Closed-walk bounds for the Γ-matrix Kitaev model on the bilayer ruby lattice, K = (3, 3, 1)

Spins 3/2, each with five anticommuting Hermitian matrices Γ that square to 1, sit on the infinite bilayer ruby lattice. Its 2D cell has twelve sites (A1 to A12), and A4(0,1) is A4 shifted by (0,1) cells. Each cell's 30 bonds form three symmetry classes:
class 1, K₁ = 3: A1–A3, A1–A9, A2–A4, A2–A5, A3–A9, A4–A5, A6–A8, A6–A12, A7–A10, A7–A11, A8–A12, A10–A11 (in a layer, making triangles)
class 2, K₂ = 3: A1–A2, A1–A4(0,1), A2–A9(−1,0), A3–A4(1,0), A3–A5, A5–A9(0,−1), A6–A10(1,0), A6–A11, A7–A8, A7–A12(−1,0), A8–A10(0,1), A11–A12(0,−1) (in a layer, making hexagons)
class 3, K₃ = 1: A1–A8, A2–A7, A3–A6, A4–A10, A5–A11, A9–A12 (rungs, making dimers)
A site uses a different Γ for each of its bonds in H = Σ K ΓᵢΓⱼ. Bound the ground-state energy per site, e, without assuming a flux sector.

Bounds are rounded outwards (lower ones down, upper ones up), and any percentage after “over” down. Gaps come from the printed bounds.

Kitaev's mapping turns H into free Majorana fermions with conserved bond signs uᵢⱼ = −uⱼᵢ = ±1. For the best signs, e = −⟨|ε|⟩/2, averaged over the eigenvalues ε of Mᵢⱼ = iKuᵢⱼ. Row sums show |ε| ≤ 13. The moments μₙ = ⟨εⁿ⟩ count closed walks, and odd loops cancel against their reverses. Let w₁, w₂, w₃ be the mean product of iu around these loops, from −1 (π flux) to 1:
w₁: A1–A2–A5–A3, six squares a cell
w₂: A1–A2–A7–A8, six squares a cell
w₃: A1–A3–A6–A8, six squares a cell
With ΣK² = 37 at A1,
  μ₂ = 37
  μ₄ = 2413 + 324w₁ + 36w₂ + 36w₃
  μ₆ = 185491 + 54432w₁ + 6912w₂ + 6912w₃ + 11664v
where −1 ≤ v ≤ 1 averages the 80 further loops a cell that 6 steps can trace.

Cauchy–Schwarz gives e ≥ −√μ₂/2 ≥ −3.0414. An even polynomial that touches t = |ε| from above at 4 and 8 uses more:
  180224 + 19200t² − 192t⁴ + t⁶ − 110592t = (t − 4)²(t − 8)²(176 + 24t + t²) ≥ 0.
Averaging gives 110592⟨|ε|⟩ ≤ 612819 − 7776w₁ + 11664v, which is at most 632259, at w₁ = −1 and v = 1. So e ≥ −23417/8192 > −2.8586.

For a trial sector, take u = 1 along each bond as listed, but −1 on A6–A8, A3–A4(1,0), A3–A5, A6–A10(1,0), A8–A10(0,1), A4–A10, A9–A12, A6(0,1)–A12(0,1), A7(0,1)–A11(0,1), A10(0,1)–A11(0,1), A3(0,1)–A4(1,1), A3(0,1)–A5(0,1) and A9(0,1)–A12(0,1), repeated by (1,0) and (1,−2). Then w₁ = −1, w₂ = −1 and w₃ = −1/3, and this sector has μ₄ = 2041 and μ₆ = 129619. Hölder's inequality gives e ≤ −√(μ₂³/μ₄)/2 ≤ −2.4908, and polynomials under |ε| of degree 8 and 60 give −2.7220 and −2.8064. An uncertified band sum is −2.8064.

Any even polynomial above |ε| on [0, 13] bounds e from below once every loop is given its worst flux. A linear program picks one of each degree, and Sturm's theorem checks it. The last two columns describe the uncertified optimum, and like the gap they use the loop relations.
degree | loop types | e ≥ | with loop relations | relative gap to −2.8064 | touches at t | w₁, w₂, w₃
2 | 0 | −3.0414 | −3.0414 | 8.4% | 6.1 | –
4 | 3 | −2.9640 | −2.9640 | 5.6% | 5.7, 13.0 | −1, −1, −1
6 | 12 | −2.8578 | −2.8492 | 1.5% | 3.8, 8.1 | −1, −1, −1
8 | 44 | −2.8578 | −2.8446 | 1.4% | 3.7, 8.0, 13.0 | −1, −1, −1
10 | 239 | −2.8578 | −2.8307 | 0.87% | 3.3, 6.7, 8.7 | −0.97, −0.97, −0.97
The 4728 loop relations at degree 10 are among the linear inequalities that follow when two loops' signs fix that of a third.

The best lower bound is the table's entry for degree 10 with loop relations, from a separate polynomial that isn't printed. So −2.8307 ≤ e ≤ −2.8064. At degree 10 with the loop relations, w₁ ≥ −0.61 would force e ≥ −2.8061, so over 80% of those squares have π flux; and w₂ ≥ 0.72 would force e ≥ −2.8062, so over 14% of those squares have π flux. The 0.0243 between the bounds is too wide for this energy argument to fix the sign of w₂ or w₃.